Is the CCSD density matrix that of any state? FCS⁺ with F–C–S at 120°, (8e, 8o)

The model geometry is linear, with these bond lengths in Å: C–F 1.21; C–S 1.49. From there the angle F–C–S is set to 120°. H is the Coulomb Hamiltonian of 8 electrons in the 8 natural orbitals of a ¹A′ CASSCF/cc-pVDZ solution, with 11 inner orbitals (9 a′, 2 a″) kept full. This finite model is defined by its integrals in double precision, and its lower bounds say nothing about the continuum.

Orbitals (Cs labels; main atomic weights):
1 (a′): σ(C–F); F 2p 54%, C 2s 24%
2 (a′): σ(C–S); S 3p 41%, C 2p 33%
3 (a″): π(C–S); S 3p 65%, C 2p 33%
4 (a′): in-plane π(C–S); S 3p 49%, C 2p 33%
5 (a′): in-plane π*(C–S); S 3p 45%, C 2p 37%
6 (a″): π*(C–S); C 2p 58%, S 3p 33%
7 (a′): σ*(C–S); S 3p 38%, C 2s 25%, C 2p 17%
8 (a′): σ*(C–F); C 2p 44%, F 2p 20%, non-valence 12%

The determinant Φ with occupations |22220000⟩ lies at −534.3646 hartree. E is H's lowest singlet eigenvalue, in millihartree (mEh) from there, and −E will be called the correlation energy. Which positivity conditions do the CCSD moments break, and does that take the CCSD energy below E?

Energy bounds are rounded outwards (lower ones down, upper ones up), and the Hartree–Fock, MP2, CCSD and CCSD(T) energies towards E. The bounds' gaps, and the percentages that follow, come from the printed numbers.

⟨H⟩ is linear in the one- and two-electron density matrices (the moments), so its minimum under conditions that every state obeys is a lower bound, here certified in interval arithmetic. The minimizing moments are called the optimum. With annihilators a, occupations n = a†a and their total N, ⟨B†B⟩ ≥ 0 for any linear combination B of monomials aa (D), a†a† (Q) or a†a (G). For aaa (T1) or a†aa (T2), the three-electron terms cancel in ⟨B†B + BB†⟩ ≥ 0. The moments are spin-invariant, and obey the sum rules ⟨X(N − 8)⟩ = ⟨XS_z⟩ = 0 for X = 1 or a†a.

Full CI (924 ¹A′ functions) gives a state Ψ with the leading weights |22220000⟩ 0.879, |22202000⟩ 0.053, |22111100⟩ 0.023, |22020200⟩ 0.013, |21120110⟩ 0.0052, |21211010⟩ 0.0037. Ψ proves E ≤ −147.407 and is numerically exact, so a lower bound's gap to that is its own slack. MP2, CCSD (iterated from the CISD amplitudes) and CCSD(T) are floating-point values for the same H, on the restricted Hartree–Fock solution that Φ relaxes to. Its HOMO–LUMO gap is 0.50 hartree. In mEh from Φ, it lies at −2.361, MP2 at −128.665, CCSD at −143.850 and CCSD(T) at −145.882.

The CCSD moments are symmetrized matrix elements between its left (Λ) and right states. They obey the sum rules and give its energy, but since the two states differ, squares need not be positive. Like the optima, they are uncertified. In this selection, n with no arrow counts both spins, and S is an orbital's spin.
rounded mean of | Ψ | CCSD | DQG+T1+T2 | DQG
n₁ | 1.983 | 1.984 | 1.983 | 1.978
n₂ | 1.976 | 1.978 | 1.976 | 1.973
n₃ | 1.933 | 1.941 | 1.929 | 1.919
n₄ | 1.853 | 1.861 | 1.852 | 1.833
n₅ | 0.147 | 0.140 | 0.149 | 0.170
n₆ | 0.069 | 0.061 | 0.072 | 0.081
n₇ | 0.021 | 0.020 | 0.022 | 0.026
n₈ | 0.017 | 0.016 | 0.017 | 0.020
a†₅↑a†₅↓a₄↓a₄↑ | −0.226 | −0.224 | −0.227 | −0.245
a†₆↑a†₆↓a₃↓a₃↑ | −0.120 | −0.115 | −0.124 | −0.129
a†₈↑a†₈↓a₁↓a₁↑ | −0.053 | −0.053 | −0.053 | −0.063
S₃·S₆ | −0.016 | −0.013 | −0.015 | −0.016
S₄·S₅ | −0.013 | −0.011 | −0.012 | −0.012

An eigenvalue is the least value of a condition's mean square over B with coefficients of norm 1. For the CCSD moments:
condition | eigenvalue | its operator B
D | −0.00058 | 0.70 a₆↓a₅↑ − 0.70 a₆↑a₅↓ − 0.10 a₄↓a₃↑ + 0.10 a₄↑a₃↓ + …
Q | −0.00060 | 0.76 a†₃↑a†₃↓ − 0.62 a†₄↑a†₄↓ − 0.13 a†₅↑a†₅↓ + …
G | −0.00054 | 0.83 a†₃↑a₆↓ + 0.53 a†₄↑a₅↓ + …
T1 | above −10⁻⁵ | –
T2 | −0.0014 | 0.44 n₅↓a₄↑ + 0.42 n₅↑a₄↑ − 0.33 a†₆↑a₅↑a₃↑ − 0.31 a†₄↓a₅↓a₅↑ − 0.27 n₄↓a₄↑ + …

CCSD violates D, for example on orbitals 3 [π(C–S)], 4 [in-plane π(C–S)], 5 [in-plane π*(C–S)] and 6 [π*(C–S)]. Take B₁ = a₄↓a₃↑, B₂ = a₄↑a₃↓ and B₃ = a₆↓a₅↑.
rounded mean of | Ψ | CCSD
B₁†B₁ = n₃↑n₄↓ | 0.90659 | 0.91078
B₂†B₂ = n₃↓n₄↑ | 0.90659 | 0.91078
B₃†B₃ = n₅↑n₆↓ | 0.01367 | 0.01006
B₁†B₂ = a†₃↑a†₄↓a₄↑a₃↓ | −0.00885 | −0.00906
B₁†B₃ = a†₃↑a†₄↓a₆↓a₅↑ | 0.04981 | 0.05122
B₂†B₃ = a†₃↓a†₄↑a₆↓a₅↑ | −0.08854 | −0.08334
For B = B₁ − 2B₂ − 20B₃, the last column gives ⟨B†B⟩ = 0.91078 + 4×0.91078 + 400×0.01006 + 4×0.00906 − 40×0.05122 − 80×0.08334 = −0.10186, against 0.96075 in Ψ.

CCSD violates Q, for example on orbitals 3 [π(C–S)], 4 [in-plane π(C–S)], 5 [in-plane π*(C–S)] and 6 [π*(C–S)]. Take B₁ = a†₅↑a†₆↓, B₂ = a†₅↓a†₆↑ and B₃ = a†₃↑a†₄↓.
rounded mean of | Ψ | CCSD
B₁†B₁ = (1−n₅↑)(1−n₆↓) = 1 − n₅↑ − n₆↓ + n₅↑n₆↓ | 0.90542 | 0.90967
B₂†B₂ = (1−n₅↓)(1−n₆↑) = 1 − n₅↓ − n₆↑ + n₅↓n₆↑ | 0.90542 | 0.90967
B₃†B₃ = (1−n₃↑)(1−n₄↓) = 1 − n₃↑ − n₄↓ + n₃↑n₄↓ | 0.01360 | 0.01008
B₁†B₂ = a₆↓a₅↑a†₅↓a†₆↑ = a†₅↓a†₆↑a₆↓a₅↑ | −0.00885 | −0.00906
B₁†B₃ = a₆↓a₅↑a†₃↑a†₄↓ = a†₃↑a†₄↓a₆↓a₅↑ | 0.04981 | 0.05122
B₂†B₃ = a₆↑a₅↓a†₃↑a†₄↓ = a†₃↑a†₄↓a₆↑a₅↓ | −0.08854 | −0.08334
For B = B₁ − 2B₂ − 20B₃, the last column gives ⟨B†B⟩ = 0.90967 + 4×0.90967 + 400×0.01008 + 4×0.00906 − 40×0.05122 − 80×0.08334 = −0.09941, against 0.92690 in Ψ.

CCSD violates G, for example on orbitals 3 [π(C–S)], 4 [in-plane π(C–S)], 5 [in-plane π*(C–S)] and 6 [π*(C–S)]. Take B₁ = a†₅↑a₃↓, B₂ = a†₆↑a₄↓ and B₃ = a†₃↑a₅↓.
rounded mean of | Ψ | CCSD
B₁†B₁ = n₃↓(1−n₅↑) = n₃↓ − n₃↓n₅↑ | 0.90440 | 0.90840
B₂†B₂ = n₄↓(1−n₆↑) = n₄↓ − n₄↓n₆↑ | 0.90417 | 0.90821
B₃†B₃ = (1−n₃↑)n₅↓ = n₅↓ − n₃↑n₅↓ | 0.01164 | 0.00790
B₁†B₂ = a†₃↓a₅↑a†₆↑a₄↓ = −a†₃↓a†₆↑a₅↑a₄↓ | −0.00460 | −0.00469
B₁†B₃ = a†₃↓a₅↑a†₃↑a₅↓ = −a†₃↑a†₃↓a₅↓a₅↑ | 0.02319 | 0.02405
B₂†B₃ = a†₄↓a₆↑a†₃↑a₅↓ = a†₃↑a†₄↓a₆↑a₅↓ | −0.08854 | −0.08334
For B = B₁ − 3B₂ − 30B₃, the last column gives ⟨B†B⟩ = 0.90840 + 9×0.90821 + 900×0.00790 + 6×0.00469 − 60×0.02405 − 180×0.08334 = −0.22377, against 2.21693 in Ψ.

The lower bounds L are:
conditions | L | gap over −E | seconds
DQ | −806.113 | 447% | 0.3
DQG | −164.609 | 12% | 0.5
DQG+T1 | −153.933 | 4.4% | 1.0
DQG+T1+T2 | −148.450 | 0.71% | 6.7
Each comes with an identity ⟨H⟩ − L = a sum of squares, which holds for any moments that obey the sum rules. Split by condition, the certificates found give, in mEh:
certificate | moments | D | Q | G | T1 | T2 | rounding | ⟨H⟩ − L
DQ | Ψ | 341.205 | 317.500 | – | – | – | 0.001 | 658.706
DQ | CCSD | 340.134 | 322.129 | – | – | – | 0.000 | 662.263
DQG | Ψ | 1.905 | 1.661 | 13.635 | – | – | 0.001 | 17.202
DQG | CCSD | 1.878 | 1.584 | 17.297 | – | – | 0.000 | 20.759
DQG+T1 | Ψ | 0.283 | 0.332 | 3.001 | 2.909 | – | 0.001 | 6.526
DQG+T1 | CCSD | 0.190 | 0.119 | 6.909 | 2.864 | – | 0.001 | 10.083
DQG+T1+T2 | Ψ | 0.003 | 0.005 | 0.299 | 0.000 | 0.736 | 0.000 | 1.043
DQG+T1+T2 | CCSD | 0.007 | 0.007 | 1.714 | 0.000 | 2.872 | 0.000 | 4.600

CCSD is at least 3.557 mEh above E (about 2.4% of −E), although no state has its moments. CCSD(T) is at least 1.525 mEh above E (about 1.0% of −E). MP2 is at least 18.742 mEh above E (about 13% of −E).